Two coupled potential curves

(a) A particle on the line with two internal states has H = −d²/dx² + [[V₁, C], [C, V₂]] (ħ²/2m = 1), with V₁ = x² + 2x, V₂ = 9x² − 6x and C = 5. Enclose its lowest energy E₀.
(b) As in (a), with V₁ = x² + 4x.

Bounds are rounded outwards (lower ones down, upper ones up). Gaps and percentages come from the rounded numbers as printed.

(a) Each channel obeys −d²/dx² ≥ W′ − W² with a W of its own. So with Uᵢ = Vᵢ + Wᵢ′ − Wᵢ², H ≥ E if U₁ > E and (U₁ − E)(U₂ − E) ≥ C² everywhere.

The uncoupled oscillators' W₁ = x + 1 and W₂ = 3x − 1 give the constants 0 and 2, so E₀ ≥ 1 − √(1² + 25) = 1 − √26 > −4.10.

Take W₁ = 7x/8 + 1/8 and W₂ = 11x/4 − 5/8, and E = −7/2. Then
  U₁ − E = 15x²/64 + 57x/32 + 279/64 = (15/64)(x + 19/5)² + 39/40
  U₂ − E = 23x²/16 − 41x/16 + 375/64
  (U₁ − E)(U₂ − E) − C² = 345x⁴/1024 + 2007x³/1024 + 12597x²/4096 − 1503x/2048 + 2225/4096 = (345/1024)(x² + 669x/230 − 3/10)² + (25149/58880)(x − 69/404)² + 414053/827392
so E₀ ≥ −7/2 = −3.5.

Upper bound. Put exp(−a(x − bᵢ)²/2) in channel i, with overlap exp(−a(b₁ − b₂)²/4). For a = 2, b₁ = 0 and b₂ = 1/4, the channels' energies are 1 + 1/4 = 5/4 and 1 + 9/4 − 15/16 = 37/16, and their coupling is 5e^(−1/32). So E₀ ≤ 57/32 − √((17/32)² + 25e^(−1/16)) < −3.09.

So −3.50 ≤ E₀ ≤ −3.09, a gap of 20% of the height above the lower adiabatic curve's minimum (2.01). Numerically (uncertified) E₀ ≈ −3.237. On the same scale the lower bounds −4.10 and −3.50 miss it by 43% and 13%, and the upper by 7.3%.

(b) The uncoupled oscillators' W₁ = x + 2 and W₂ = 3x − 1 give the constants −3 and 2, so E₀ ≥ −1/2 − √((5/2)² + 25) = −1/2 − 5√5/2 > −6.10.

Take W₁ = W₂ = x/3, and E = −5. Then
  U₁ − E = 8x²/9 + 4x + 16/3 = (8/9)(x + 9/4)² + 5/6
  U₂ − E = 80x²/9 − 6x + 16/3
  (U₁ − E)(U₂ − E) − C² = 640x⁴/81 + 272x³/9 + 760x²/27 − 32x/3 + 31/9 = (640/81)(x² + 153x/80 − 3/10)² + (359/90)(x − 72/359)² + 2771/1077
so E₀ ≥ −5.

Take W₁ = x/2 + 3/4 and W₂ = 2x, and E = −13/3. Then
  U₁ − E = 3x²/4 + 13x/4 + 205/48 = (3/4)(x + 13/6)² + 3/4
  U₂ − E = 5x² − 6x + 19/3
  (U₁ − E)(U₂ − E) − C² = 15x⁴/4 + 47x³/4 + 317x²/48 − 121x/24 + 295/144 = (15/4)(x² + 47x/30 − 1/2)² + (5/32)(x + 8/3)² + 159x²/160
so E₀ ≥ −13/3 > −4.34.

For a = 1, b₁ = −3/2 and b₂ = −1/2, the channels' energies are 1/2 + 1/2 − 15/4 = −11/4 and 1/2 + 9/2 + 21/4 = 41/4, and their coupling is 5e^(−1/4). So E₀ ≤ 15/4 − √((13/2)² + 25e^(−1/2)) < −3.82.

So −4.34 ≤ E₀ ≤ −3.82, a gap of 46% of the height above the lower adiabatic curve's minimum (1.14). Numerically (uncertified) E₀ ≈ −3.941. On the same scale the lower bounds −6.10, −5.00 and −4.34 miss it by 189%, 93% and 35%, and the upper by 11%.